# Second-order perturbation theory made rigorous with dressed annihilators: two C–H σ bonds of ethanethiol

Ethanethiol (C₂H₆S, SMILES CCS, with its heavy atoms numbered from the left). Bond lengths in Å: C1–H5, C1–H6 1.09. We keep 4 electrons in 4 localized RHF/def2-SVP orbitals, and freeze the other 30. Filled in the mean field: 1 = σ(C1–H6), 2 = σ(C1–H5). Empty: 3 = σ*(C1–H5), 4 = σ*(C1–H6).

H = Σ h_pq E_pq + ½ Σ (pq|rs) (E_pq E_rs − δ_qr E_ps), where E_pq = a†_p↑ a_q↑ + a†_p↓ a_q↓. It is defined by these rounded integrals, in units of 10 millihartree, with h_pq = h_qp and (pq|rs) = (qp|rs) = (rs|pq). Any others are zero.
h11 = −215, h22 = −214, h33 = −129, h44 = −129, h12 = −14, h13 = −6, h14 = −17, h23 = −17, h24 = −6, h34 = −3
(11|11) = 69, (11|22) = 40, (11|33) = 42, (11|44) = 63, (22|22) = 69, (22|33) = 63, (22|44) = 42, (33|33) = 63, (33|44) = 43, (44|44) = 63
(12|12) = 2, (13|13) = 2, (14|14) = 15, (23|23) = 15, (24|24) = 2, (34|34) = 2
(11|12) = 2, (11|13) = 1, (11|23) = 9, (11|24) = 3, (11|34) = 1, (22|12) = 2, (22|13) = 3, (22|14) = 9, (22|24) = 1, (22|34) = 1, (33|12) = 1, (33|13) = 2, (33|14) = 10, (33|24) = 1, (44|12) = 1, (44|13) = 1, (44|23) = 10, (44|24) = 2
(12|13) = 2, (12|14) = 1, (12|23) = 1, (12|24) = 2, (12|34) = 1, (13|24) = 1, (13|34) = 2, (14|23) = 4, (24|34) = 2

Proved bounds are rounded outwards, and the gaps between them come from the printed numbers. Means, estimates and other approximate numbers below are rounded one at a time, so a list of them can miss its exact total in the last digit, and one that shows as zero may just be small.

The aim is to bound the lowest energy E of 4 electrons from below. The plan, which follows Hastings, is to square operators that annihilate the ground state to first order in the repulsion. Write E12 for E_pq with p = 1 and q = 2, n1 = E11, T12 = E12 + E21, a1 = a_1↑ and |A|² = A†A.

## Normal order about the mean field

The mean-field determinant Φ = |2200⟩ has the energy −564, which is worked out below. Let i and j run over its filled orbitals and a and b over its empty ones, and count holes and excited electrons by x1 = 2 − n1, x2 = 2 − n2, x3 = n3 and x4 = n4. Then
H = −564 + F + V + V† + W,
where V = ½ Σ (ia|jb) E_ai E_bj excites two electrons:
V = E31² + E31E42 + 7.5 E41² + 4 E41E32 + 7.5 E32² + E42²
W is the rest of the repulsion, written with operators X_pq (p ≤ q) that give zero on Φ: the de-excitations E_ia, the T_ij and T_ab, and δn_p, which is n_p less its value in Φ. It is Σ (pq|rs) X_pq† X_rs, with a factor ½ on each term in which neither X is a de-excitation. That leaves a one-electron operator F. It is the Fock operator, measured from Φ,
68 x1 + 67 x2 + 64 x3 + 64 x4 − 10 T12 − T14 − T23 + T34
less the self-repulsion that W gives to a single hole or excited electron, which is ½ Σ_k (ik|kj) or ½ Σ_c (ac|cb), summed over the orbitals on its own side:
F = 32.5 x1 + 31.5 x2 + 31.5 x3 + 31.5 x4 − 8 T12 − T14 − T23 + T34

## A trial state

H is small enough to diagonalize numerically, so we use the ground state and its energy to choose a short trial state, allowing up to seven configurations and 26 determinants in all. For an upper bound, mix these configurations, where |2↑↓0⟩ means a†_1↑ a†_1↓ a†_2↑ a†_3↓ acting on the vacuum, and so on:
φ1 = |2200⟩
φ2 = |2020⟩
φ3 = |0202⟩
φ4 = |↑↑↓↓⟩ − 2|↑↓↑↓⟩ + |↑↓↓↑⟩ + |↓↑↑↓⟩ − 2|↓↑↓↑⟩ + |↓↓↑↑⟩
φ5 = |0022⟩
φ6 = |2↑↓0⟩ − |2↓↑0⟩
φ7 = |↑20↓⟩ − |↓20↑⟩
The determinant |2200⟩ has the energy −2·215 − 2·214 + 69 + 69 + 4·40 − 2·2 = −564. By the Slater–Condon rules, the lower triangle of ⟨φi|H + 564|φj⟩ is
φ1: 0
φ2: 15, 172
φ3: 15, 0, 174
φ4: 24, 18, 18, 2196
φ5: 0, 15, 15, 24, 342
φ6: −2, −2, 0, 0, 0, 196
φ7: −2, 0, −2, 0, 0, 14, 198
Take ψ = 100 φ1 − 9 φ2 − 8 φ3 − φ4 + φ5 + φ6 + φ7. Then ⟨ψ|H + 564|ψ⟩ = −28450 and ⟨ψ|ψ⟩ = 10162, so E ≤ −564 − 28450/10162 ≤ −566.79.

For comparison, second-order perturbation theory lowers the energy by Σ (ia|jb)(2 (ia|jb) − (ib|ja))/(ε_a + ε_b − ε_i − ε_j). With the diagonal of the Fock matrix as ε, and one term for each set of orbitals, that is 4/264 + 52/263 + 225/264 + 225/262 + 4/262 ≈ 1.94. It is an estimate, and not a bound in either direction.

## Dropping the rest of the repulsion

W gives zero on Φ, so dropping it costs nothing at first order. But it has to be nonnegative, and the factor ½, or the rounding of the integrals, can spoil that. Here T12² has the coefficient 1, |E13|² has 2 and each of their cross terms 2, whose square is more than the product. Add a little of some |X|², and pay for that out of F, using |E_ia|² ≤ x_i + x_a, δn_p² ≤ 2 x_p, and T_pq² ≤ 2 x_p + 2 x_q for two filled or two empty orbitals. Where W has some to spare, it can give to F instead, because an integer q has q² ≥ ±q. We tune these amounts numerically for the best bound, together with the weights of the squares in the next section.

Since the δn add up to zero, δn4 can be eliminated, and an exact Cholesky factorization of the coefficients then shows that
W + 0.2 δn3² + 0.1 δn4² + 2 T12² + 2.1|E13|² + 2.1|E24|² + 1.8 T34² − 1.7 δn1² − 1.7 δn2² ≥ 0.
The terms after W are at most 4.4 x1 + 4.4 x2 + 6.1 x3 + 5.9 x4, which comes out of F.

## Dressing the annihilators

To first order the ground state is (1 − ½ Σ t_iajb E_ai E_bj) Φ, for some amplitudes t. To that order it is annihilated by a_a + θ_a and by a_i† + θ_i, where
θ_a = Σ t_iajb a_i E_bj (summed over i, j, b) and θ_i = −Σ t_iajb a_a† E_bj (summed over a, j, b).
Square each of these with a weight w_p, and add its partner w_p |θ_p†|², and the same for spin down. The squares contain w_p x_p, which comes out of F. Their cross terms add up to exactly V + V† if
t_iajb = (ia|jb)/(w_i + w_a + w_j + w_b).
What remains is the anticommutator w_p (θ†θ + θθ†), in which the partner has cancelled the terms with six fermion operators. To bound it, expand θ = Σ c_m m, where each m is a different product of three operators that create holes or excited electrons. Each m†m + mm† is at most 1. If m and m′ have no factor in common, m† anticommutes with m′. If they share one or two factors, their cross terms are at most ½ |c c′| or |c c′| times the number of holes and excited electrons in the spin orbitals that they don't share.

The constants add up to the second-order formula with w_a in place of ε_a and −w_i in place of ε_i, so the weights should be as large as F allows. Its coefficients of x, after paying for W, are (28.1, 27.1, 25.4, 25.6). There are as many holes as excited electrons, so a chemical potential can move any amount from one side to the other. Only the sums w_i + w_a matter, and the tightest limit is about w2 + w3 ≤ 52.5. It can be worth exceeding a limit, but then the leftover one-electron operator goes negative, and that is paid for below. To avoid that, some must also be kept back for the cross terms, and a term b T_pq between two filled or two empty orbitals needs the amounts kept back from them to have a product of about b² or more. We alternate between tuning and adjusting what is kept back for the cross terms, and stop after three adjustments. Tuning the weights numerically, together with the changes to W, gives
w1 = 19, w2 = 19, w3 = 19, w4 = 19
The second-order formula then gives 4/76 + 52/76 + 225/76 + 225/76 + 4/76 ≈ 6.71.
With Σ for the sum over the two spins, and rounding up,
θ1 = −(2/76) a3†E31 − (1/76) a3†E42 − (15/76) a4†E41 − (4/76) a4†E32
19 Σ (θ1†θ1 + θ1θ1†) ≤ 1.68 + 0.23 x1 + 0.28 x2 + 0.38 x3 + 0.35 x4
θ2 = −(4/76) a3†E41 − (15/76) a3†E32 − (1/76) a4†E31 − (2/76) a4†E42
19 Σ (θ2†θ2 + θ2θ2†) ≤ 1.68 + 0.28 x1 + 0.23 x2 + 0.35 x3 + 0.38 x4
θ3 = (2/76) a1E31 + (1/76) a1E42 + (4/76) a2E41 + (15/76) a2E32
19 Σ (θ3†θ3 + θ3θ3†) ≤ 1.68 + 0.38 x1 + 0.35 x2 + 0.23 x3 + 0.28 x4
θ4 = (15/76) a1E41 + (4/76) a1E32 + (1/76) a2E31 + (2/76) a2E42
19 Σ (θ4†θ4 + θ4θ4†) ≤ 1.68 + 0.35 x1 + 0.38 x2 + 0.28 x3 + 0.23 x4

Subtracting all this leaves the one-electron operator
7.86 x1 + 6.86 x2 + 5.16 x3 + 5.36 x4 − 8 T12 − T14 − T23 + T34
It is zero in Φ. Filling the lowest eigenvectors of its matrix, with their eigenvalues bounded in exact arithmetic, shows that it is never below −0.62. Hence
E ≥ −564 − 1.68 − 1.68 − 1.68 − 1.68 − 0.62 = −571.34

The lower bound is at most 4.55 below the upper bound. Evaluating each nonnegative part in ψ shows where that slack lies.

| part | slack |
| --- | --- |
| the squares of the dressed operators | 2.31 |
| their partners | 0.05 |
| the bounds on the anticommutators | 0.09 |
| the dropped W, and the bounds on the terms added to it | 1.14 |
| the leftover one-electron operator | 0.95 |
| rounding of the total and of the rows above | 0.01 |

We also tried keeping parts of |E14|² and |E23|² back from W and dressing them too, but that raised the bound by only about 0.08, so we stay with the simpler proof. For such a try we roughly estimate each de-excitation's gain, and take up to four, in the order of their orbitals, from those whose estimates are over 8% of the largest.

## Result

So −571.34 ≤ E ≤ −566.79 is proved for this Hamiltonian. The window is 4.55 wide (about 46 millihartree), against the 2.79 by which the upper bound lies below the mean-field determinant. Diagonalizing in floating point gives E ≈ −566.86, which isn't part of the proof.

# The same method for two C–H σ bonds of ethanethiol with its C1–H4, C1–H5 and C1–H6 bonds stretched to 1.25 Å

Ethanethiol (C₂H₆S, SMILES CCS, with its heavy atoms numbered from the left), with its C1–H4, C1–H5 and C1–H6 bonds stretched from 1.09 to 1.25 Å. We keep 4 electrons in 4 localized RHF/def2-SVP orbitals, and freeze the other 30. Filled in the mean field: 1 = σ(C1–H6), 2 = σ(C1–H5). Empty: 3 = σ*(C1–H5), 4 = σ*(C1–H6).

H = Σ h_pq E_pq + ½ Σ (pq|rs) (E_pq E_rs − δ_qr E_ps), where E_pq = a†_p↑ a_q↑ + a†_p↓ a_q↓. It is defined by these rounded integrals, in units of 10 millihartree, with h_pq = h_qp and (pq|rs) = (qp|rs) = (rs|pq). Any others are zero.
h11 = −198, h22 = −197, h33 = −132, h44 = −132, h12 = −12, h13 = −5, h14 = −17, h23 = −17, h24 = −5, h34 = −4
(11|11) = 64, (11|22) = 37, (11|33) = 39, (11|44) = 60, (22|22) = 64, (22|33) = 60, (22|44) = 39, (33|33) = 61, (33|44) = 41, (44|44) = 61
(12|12) = 1, (13|13) = 2, (14|14) = 16, (23|23) = 15, (24|24) = 2, (34|34) = 2
(11|12) = 2, (11|23) = 9, (11|24) = 3, (11|34) = 1, (22|12) = 2, (22|13) = 3, (22|14) = 9, (22|34) = 1, (33|12) = 1, (33|13) = 2, (33|14) = 10, (44|12) = 1, (44|23) = 10, (44|24) = 2
(12|13) = 1, (12|14) = 1, (12|23) = 1, (12|24) = 1, (12|34) = 1, (13|14) = 1, (13|24) = 1, (13|34) = 2, (14|23) = 4, (14|34) = −1, (23|24) = 1, (23|34) = −1, (24|34) = 2

The aim is to bound the lowest energy E of 4 electrons from below.

## Normal order about the mean field

The mean-field determinant Φ = |2200⟩ has the energy −516, which is worked out below. Let i and j run over its filled orbitals and a and b over its empty ones, and count holes and excited electrons by x1 = 2 − n1, x2 = 2 − n2, x3 = n3 and x4 = n4. Then
H = −516 + F + V + V† + W,
where V = ½ Σ (ia|jb) E_ai E_bj excites two electrons:
V = E31² + E31E41 + E31E42 + 8 E41² + 4 E41E32 + 7.5 E32² + E32E42 + E42²
W is the rest of the repulsion, written with operators X_pq (p ≤ q) that give zero on Φ: the de-excitations E_ia, the T_ij and T_ab, and δn_p, which is n_p less its value in Φ. That leaves a one-electron operator F. It is the Fock operator, measured from Φ,
61 x1 + 60 x2 + 49 x3 + 48 x4 − 8 T12 − 2 T34
less the self-repulsion that W gives to a single hole or excited electron, which is ½ Σ_k (ik|kj) or ½ Σ_c (ac|cb), summed over the orbitals on its own side:
F = 28.5 x1 + 27.5 x2 + 17.5 x3 + 16.5 x4 − 6 T12 − 2 T34

## A trial state

H is small enough to diagonalize numerically, so we use the ground state and its energy to choose a short trial state, allowing up to seven configurations and 26 determinants in all. For an upper bound, mix these configurations, where |20↑↓⟩ means a†_1↑ a†_1↓ a†_3↑ a†_4↓ acting on the vacuum, and so on:
φ1 = |2200⟩
φ2 = |0202⟩
φ3 = |2020⟩
φ4 = |↑↑↓↓⟩ − 2|↑↓↑↓⟩ + |↑↓↓↑⟩ + |↓↑↑↓⟩ − 2|↓↑↓↑⟩ + |↓↓↑↑⟩
φ5 = |0022⟩
φ6 = |2002⟩
φ7 = |20↑↓⟩ − |20↓↑⟩
The determinant |2200⟩ has the energy −2·198 − 2·197 + 64 + 64 + 4·37 − 2·1 = −516. By the Slater–Condon rules, the lower triangle of ⟨φi|H + 516|φj⟩ is
φ1: 0
φ2: 16, 135
φ3: 15, 0, 133
φ4: 24, 18, 18, 1752
φ5: 0, 15, 16, 24, 270
φ6: 2, 1, 2, −6, 2, 189
φ7: 2, 0, −6, 48, −2, −6, 286
Take ψ = 100 φ1 − 12 φ2 − 11 φ3 − φ4 + φ5 − φ6 − φ7. Then ⟨ψ|H + 516|ψ⟩ = −38894 and ⟨ψ|ψ⟩ = 10281, so E ≤ −516 − 38894/10281 ≤ −519.78.

For comparison, second-order perturbation theory lowers the energy by Σ (ia|jb)(2 (ia|jb) − (ib|ja))/(ε_a + ε_b − ε_i − ε_j). With the diagonal of the Fock matrix as ε, and one term for each set of orbitals, that is 4/220 + 2/219 + 52/218 + 256/218 + 225/218 + 2/217 + 4/216 ≈ 2.50.

## Dropping the rest of the repulsion

W gives zero on Φ, so dropping it costs nothing at first order. But it has to be nonnegative, and the factor ½, or the rounding of the integrals, can spoil that. Here |E13|² has the coefficient 2, T34² has 1 and each of their cross terms 2, whose square is more than the product. Add a little of some |X|², and pay for that out of F, using |E_ia|² ≤ x_i + x_a, δn_p² ≤ 2 x_p, and T_pq² ≤ 2 x_p + 2 x_q for two filled or two empty orbitals. Where W has some to spare, it can give to F instead, because an integer q has q² ≥ ±q.

Since the δn add up to zero, δn4 can be eliminated, and an exact Cholesky factorization of the coefficients then shows that
W + 0.4 δn3² + 0.2 δn4² + 0.7 T12² + 0.9|E13|² + |E24|² + 1.7 T34² − 1.5 δn1² − 1.9 δn2² ≥ 0.
The terms after W are at most 0.8 x1 + 0.5 x2 + 5.1 x3 + 4.8 x4, which comes out of F.

## Dressing the annihilators

The constants add up to the second-order formula with w_a in place of ε_a and −w_i in place of ε_i, so the weights should be as large as F allows. Its coefficients of x, after paying for W, are (27.7, 27, 12.4, 11.7). Only the sums w_i + w_a matter, and the tightest limit is about w2 + w4 ≤ 38.7. It can be worth exceeding a limit, but then the leftover one-electron operator goes negative, and that is paid for below. Tuning the weights numerically, together with the changes to W, gives
w1 = 14, w2 = 13, w3 = 13, w4 = 13
The second-order formula then gives 4/54 + 2/54 + 52/53 + 256/54 + 225/52 + 2/52 + 4/52 ≈ 10.28.
With Σ for the sum over the two spins, and rounding up,
θ1 = −(2/54) a3†E31 − (1/54) a3†E41 − (1/53) a3†E42 − (1/54) a4†E31 − (16/54) a4†E41 − (4/53) a4†E32
14 Σ (θ1†θ1 + θ1θ1†) ≤ 2.78 + 0.4 x1 + 0.47 x2 + 0.78 x3 + 0.74 x4
θ2 = −(4/53) a3†E41 − (15/52) a3†E32 − (1/52) a3†E42 − (1/53) a4†E31 − (1/52) a4†E32 − (2/52) a4†E42
13 Σ (θ2†θ2 + θ2θ2†) ≤ 2.47 + 0.43 x1 + 0.36 x2 + 0.68 x3 + 0.73 x4
θ3 = (2/54) a1E31 + (1/54) a1E41 + (1/53) a1E42 + (4/53) a2E41 + (15/52) a2E32 + (1/52) a2E42
13 Σ (θ3†θ3 + θ3θ3†) ≤ 2.46 + 0.6 x1 + 0.56 x2 + 0.41 x3 + 0.5 x4
θ4 = (1/54) a1E31 + (16/54) a1E41 + (4/53) a1E32 + (1/53) a2E31 + (1/52) a2E32 + (2/52) a2E42
13 Σ (θ4†θ4 + θ4θ4†) ≤ 2.59 + 0.58 x1 + 0.62 x2 + 0.51 x3 + 0.41 x4

Subtracting all this leaves the one-electron operator
11.69 x1 + 11.99 x2 − 2.98 x3 − 3.68 x4 − 6 T12 − 2 T34
It is zero in Φ. Filling the lowest eigenvectors of its matrix, with their eigenvalues bounded in exact arithmetic, shows that it is never below 0. Hence
E ≥ −516 − 2.78 − 2.47 − 2.46 − 2.59 = −526.3

The lower bound is at most 6.52 below the upper bound.

| part | slack |
| --- | --- |
| the squares of the dressed operators | 4.02 |
| their partners | 0.14 |
| the bounds on the anticommutators | 0.28 |
| the dropped W, and the bounds on the terms added to it | 1.62 |
| the leftover one-electron operator | 0.46 |

We also tried keeping parts of |E14|² and |E23|² back from W and dressing them too, but that raised the bound by only about 0.05, so we stay with the simpler proof.

## Result

So −526.30 ≤ E ≤ −519.78 is proved for this Hamiltonian. The window is 6.52 wide (about 65 millihartree), against the 3.78 by which the upper bound lies below the mean-field determinant. Diagonalizing in floating point gives E ≈ −519.85, which isn't part of the proof.

# The same method for one Si–C σ bond and one Si–H σ bond of vinylsilane with its C1–C2–Si–H7 dihedral at 180°

Vinylsilane (C₂H₆Si, SMILES C=C[SiH3], with its heavy atoms numbered from the left), turned about its C2–Si bond so that the dihedral C1–C2–Si–H7 is 180° (from 121°). Bond lengths in Å: C2–Si 1.88; Si–H8 1.46. We keep 4 electrons in 4 delocalized RHF/cc-pVDZ orbitals, named by their main parts, and freeze the other 28. Filled in the mean field: 1 = σ(C2–Si) + σ(Si–H8), 2 = σ(C2–Si) − σ(Si–H8). Empty: 3 = σ*(C2–Si), 4 = σ*(Si–H8).

H = Σ h_pq E_pq + ½ Σ (pq|rs) (E_pq E_rs − δ_qr E_ps), where E_pq = a†_p↑ a_q↑ + a†_p↓ a_q↓. It is defined by these rounded integrals, in millihartree, with h_pq = h_qp and (pq|rs) = (qp|rs) = (rs|pq). Any others are zero.
h11 = −1808, h22 = −1636, h33 = −993, h44 = −1057, h12 = −7, h13 = 10, h14 = −36, h23 = −59, h24 = −12, h34 = 57
(11|11) = 494, (11|22) = 398, (11|33) = 404, (11|44) = 378, (22|22) = 462, (22|33) = 341, (22|44) = 434, (33|33) = 396, (33|44) = 327, (44|44) = 450
(12|12) = 133, (13|13) = 63, (14|14) = 49, (23|23) = 47, (24|24) = 85, (34|34) = 38
(11|12) = 70, (11|13) = 26, (11|14) = 6, (11|23) = 44, (11|24) = −23, (11|34) = −50, (22|12) = −64, (22|13) = −6, (22|14) = −17, (22|23) = 18, (22|24) = 54, (22|34) = 14, (33|12) = 61, (33|13) = 29, (33|14) = 1, (33|23) = 13, (33|24) = −37, (33|34) = −26, (44|12) = −71, (44|13) = −29, (44|14) = 1, (44|23) = 13, (44|24) = 57, (44|34) = 15
(12|13) = 47, (12|14) = −4, (12|23) = 23, (12|24) = −64, (12|34) = −49, (13|14) = −26, (13|23) = 33, (13|24) = −22, (13|34) = −22, (14|23) = −24, (14|24) = −35, (14|34) = −10, (23|24) = 11, (23|34) = −23, (24|34) = 28

The aim is to bound the lowest energy E of 4 electrons from below.

## Normal order about the mean field

The mean-field determinant Φ = |2200⟩ has the energy −4606, which is worked out below. Let i and j run over its filled orbitals and a and b over its empty ones, and count holes and excited electrons by x1 = 2 − n1, x2 = 2 − n2, x3 = n3 and x4 = n4. Then
H = −4606 + F + V + V† + W,
where V = ½ Σ (ia|jb) E_ai E_bj excites two electrons:
V = 31.5 E31² − 26 E31E41 + 33 E31E32 − 22 E31E42 + 24.5 E41² − 24 E41E32 − 35 E41E42 + 23.5 E32² + 11 E32E42 + 42.5 E42²
W is the rest of the repulsion, written with operators X_pq (p ≤ q) that give zero on Φ: the de-excitations E_ia, the T_ij and T_ab, and δn_p, which is n_p less its value in Φ. That leaves a one-electron operator F. It is the Fock operator, measured from Φ,
651 x1 + 511 x2 + 387 x3 + 433 x4 − T12 + T13
less the self-repulsion that W gives to a single hole or excited electron, which is ½ Σ_k (ik|kj) or ½ Σ_c (ac|cb), summed over the orbitals on its own side:
F = 337.5 x1 + 213.5 x2 + 170 x3 + 189 x4 + 2 T12 + T13 + 5.5 T34

## A trial state

H is small enough to diagonalize numerically, so we use the ground state and its energy to choose a short trial state, allowing up to seven configurations and 26 determinants in all. For an upper bound, mix these configurations, where |↑↓02⟩ means a†_1↑ a†_2↓ a†_4↑ a†_4↓ acting on the vacuum, and so on:
φ1 = |2200⟩
φ2 = |2002⟩
φ3 = |0220⟩
φ4 = |↑↓↑↓⟩ − |↑↓↓↑⟩ − |↓↑↑↓⟩ + |↓↑↓↑⟩
φ5 = |↑↓02⟩ − |↓↑02⟩
φ6 = |↑↓20⟩ − |↓↑20⟩
φ7 = |2020⟩
The determinant |2200⟩ has the energy −2·1808 − 2·1636 + 494 + 462 + 4·398 − 2·133 = −4606. By the Slater–Condon rules, the lower triangle of ⟨φi|H + 4606|φj⟩ is
φ1: 0
φ2: 85, 1234
φ3: 63, 0, 1476
φ4: 92, −152, −152, 5772
φ5: 70, −88, 0, 174, 3038
φ6: −66, 0, 36, 10, 76, 2966
φ7: 47, 38, 133, −148, 0, 304, 1384
Take ψ = 100 φ1 − 7 φ2 − 4 φ3 − 2 φ4 − 2 φ5 + 3 φ6 − 4 φ7. Then ⟨ψ|H + 4606|ψ⟩ = −156176 and ⟨ψ|ψ⟩ = 10123, so E ≤ −4606 − 156176/10123 ≤ −4621.4.

For comparison, second-order perturbation theory lowers the energy by Σ (ia|jb)(2 (ia|jb) − (ib|ja))/(ε_a + ε_b − ε_i − ε_j). With the diagonal of the Fock matrix as ε, and one term for each set of orbitals, that is 3969/2076 + 1352/2122 + 2178/1936 + 2128/1982 + 2401/2168 + 2450/2028 + 2209/1796 + 242/1842 + 7225/1888 ≈ 12.3.

## Dropping the rest of the repulsion

W gives zero on Φ, so dropping it costs nothing at first order. But it has to be nonnegative, and the factor ½, or the rounding of the integrals, can spoil that. Add a little of some |X|², and pay for that out of F, using |E_ia|² ≤ x_i + x_a, δn_p² ≤ 2 x_p, and T_pq² ≤ 2 x_p + 2 x_q for two filled or two empty orbitals. Where W has some to spare, it can give to F instead, because an integer q has q² ≥ ±q.

Since the δn add up to zero, δn4 can be eliminated, and an exact Cholesky factorization of the coefficients then shows that
W + 15 δn1² + δn2² + 5 δn3² + 7 δn4² + 14|E13|² + 9|E14|² + 8|E23|² + 35|E24|² + 8 T34² ≥ 0.
The terms after W are at most 53 x1 + 45 x2 + 48 x3 + 74 x4, which comes out of F.

## Dressing the annihilators

The constants add up to the second-order formula with w_a in place of ε_a and −w_i in place of ε_i, so the weights should be as large as F allows. Its coefficients of x, after paying for W, are (284.5, 168.5, 122, 115). Only the sums w_i + w_a matter, and the tightest limit is about w2 + w4 ≤ 283.5. It can be worth exceeding a limit, but then the leftover one-electron operator goes negative, and that is paid for below. Tuning the weights numerically, together with the changes to W, gives
w1 = 225, w2 = 115, w3 = 115, w4 = 116
The second-order formula then gives 3969/680 + 1352/681 + 2178/570 + 2128/571 + 2401/682 + 2450/572 + 2209/460 + 242/461 + 7225/462 ≈ 44.1.
With Σ for the sum over the two spins, and rounding up,
θ1 = −(63/680) a3†E31 + (26/681) a3†E41 − (33/570) a3†E32 + (22/571) a3†E42 + (26/681) a4†E31 − (49/682) a4†E41 + (24/571) a4†E32 + (35/572) a4†E42
225 Σ (θ1†θ1 + θ1θ1†) ≤ 12.2 + 5.5 x1 + 5.7 x2 + 10.7 x3 + 10.7 x4
θ2 = −(33/570) a3†E31 + (24/571) a3†E41 − (47/460) a3†E32 − (11/461) a3†E42 + (22/571) a4†E31 + (35/572) a4†E41 − (11/461) a4†E32 − (85/462) a4†E42
115 Σ (θ2†θ2 + θ2θ2†) ≤ 12.9 + 4 x1 + 4 x2 + 7.3 x3 + 7.3 x4
θ3 = (63/680) a1E31 − (26/681) a1E41 + (33/570) a1E32 − (22/571) a1E42 + (33/570) a2E31 − (24/571) a2E41 + (47/460) a2E32 + (11/461) a2E42
115 Σ (θ3†θ3 + θ3θ3†) ≤ 7.2 + 6.4 x1 + 6.4 x2 + 2.7 x3 + 2.7 x4
θ4 = −(26/681) a1E31 + (49/682) a1E41 − (24/571) a1E32 − (35/572) a1E42 − (22/571) a2E31 − (35/572) a2E41 + (11/461) a2E32 + (85/462) a2E42
116 Σ (θ4†θ4 + θ4θ4†) ≤ 12.1 + 8.3 x1 + 8.3 x2 + 3.2 x3 + 3.2 x4

Subtracting all this leaves the one-electron operator
35.3 x1 + 29.1 x2 − 16.9 x3 − 24.9 x4 + 2 T12 + T13 + 5.5 T34
It is zero in Φ. Filling the lowest eigenvectors of its matrix, with their eigenvalues bounded in exact arithmetic, shows that it is never below −0.2. Hence
E ≥ −4606 − 12.2 − 12.9 − 7.2 − 12.1 − 0.2 = −4650.6

The lower bound is at most 29.2 below the upper bound.

| part | slack |
| --- | --- |
| the squares of the dressed operators | 19.4 |
| their partners | 0.2 |
| the bounds on the anticommutators | 1.5 |
| the dropped W, and the bounds on the terms added to it | 7.5 |
| the leftover one-electron operator | 0.4 |
| rounding of the total and of the rows above | 0.2 |

We also tried keeping parts of |E13|², |E14|², |E23|² and |E24|² back from W and dressing them too, but tuning showed that little or nothing is worth keeping, so we stay with the simpler proof.

## Result

So −4650.6 ≤ E ≤ −4621.4 is proved for this Hamiltonian. The window is 29.2 millihartree wide, against the 15.4 by which the upper bound lies below the mean-field determinant. Diagonalizing in floating point gives E ≈ −4624.4, which isn't part of the proof.